Ground state of 20 particles with the logarithmic repulsion −ln r on a ring torus

20 identical classical particles lie on the torus (ρ − 3)² + z² = 1 (ρ is the distance from the z axis). Each of the 190 pairs adds v = −ln r, with r the straight-line distance. Enclose the lowest energy E₀ over all configurations.

Bounds are rounded outwards (lower ones down, upper ones up). Gaps come from the printed bounds.

The tangent in r² at r = 5.8 gives v ≥ −1.2579 − 0.014864r² (rounded outwards). All points lie in a ball of squared radius 16, so Σ_pairs r² ≤ 6400, and E₀ ≥ −334.2. A regular 20-gon at ρ = 4 has the distances 1.251, 2.472, 3.632, 4.702, 5.657, 6.472, 7.128, 7.608, 7.902, 8. Unrounded, they give v = −0.224323, −0.905083, −1.28976, −1.54805, −1.73287, −1.86751, −1.96404, −2.02926, −2.06705, −2.07944, so E₀ ≤ −293.353.

The best of 600 numerical descents (point group D10d), with its particles grouped by place on the meridian, and with distances and energies from the unrounded positions:
particles | ρ | z | azimuths φ (°) | nearest r | Σv within
10 | 3.928 | 0.373 | 0 36 72 108 144 180 216 252 288 324 | 1.438 | −73.077
10 | 3.928 | −0.373 | 18 54 90 126 162 198 234 270 306 342 | 1.438 | −73.077
Pairs between rows add −147.689. The total, verified and rounded up, gives E₀ ≤ −293.843.

Let K(x, x′) = Σ_m K_m(s, s′) cos m(φ − φ′), s being the place on the meridian. If each K_m is a positive semidefinite form in a few functions of s, then Σ_ij K, with i = j included, is a sum of squares. Subtracting it and sharing the one-body terms among the pairs gives E₀ ≥ 190 min [v − 2K(x, x′) + W(x) + W(x′)] with W = −K(x, x)/19. With functions adapted to the trial configuration above, a semidefinite program picks K at sampled positions, and the minimum is then bounded rigorously on small cells that cover all positions. Its dual, the relaxed optimum, is a pair distribution that no configuration need have. The table gives its (uncertified) particle count and mean z in zones cut midway between the rows above, omitting zones with under 0.01 and merging neighbours whose means nearly coincide. Gaps are relative to 20a|v′(a)| = 20.0, with a = 1.44 the median nearest distance.
functions for m = 0, 1, … | relaxed optimum | lower bound | gap | seconds
4 1 1 1 1 | 9.84 at 0.18, 10.16 at −0.19 | −301.96 | 41% | 6.1
4 3 3 1 1 1 1 | 20 at ≈0 | −297.21 | 17% | 6.7
6 5 5 3 3 2 1 1 1 | 20 at ≈0 | −295.15 | 6.5% | 8.5
8 7 7 5 5 5 4 3 2 2 1 1 1 | 10 at 0.34, 10 at −0.34 | −293.917 | 0.37% | 17
10 9 9 9 8 7 7 7 5 4 4 3 3 2 2 1 1 | 10 at 0.37, 10 at −0.37 | −293.862 | 0.095% | 29

A harmonic costs nothing on a thin ring where its own sum vanishes. On the trial's first row of 10, the unrounded angles give Σ_ij cos m(φ − φ′) = 0, 0, 0, 0, 0, 0, 0, 0, 0, 100, 0, 0, 0, 0 for m = 1 to 14. Most of the best kernel's gap of 0.019 is lost in passing from sampled positions to whole cells.

In all, −293.862 ≤ E₀ ≤ −293.843, a gap of 0.095% against the tangent's 202%.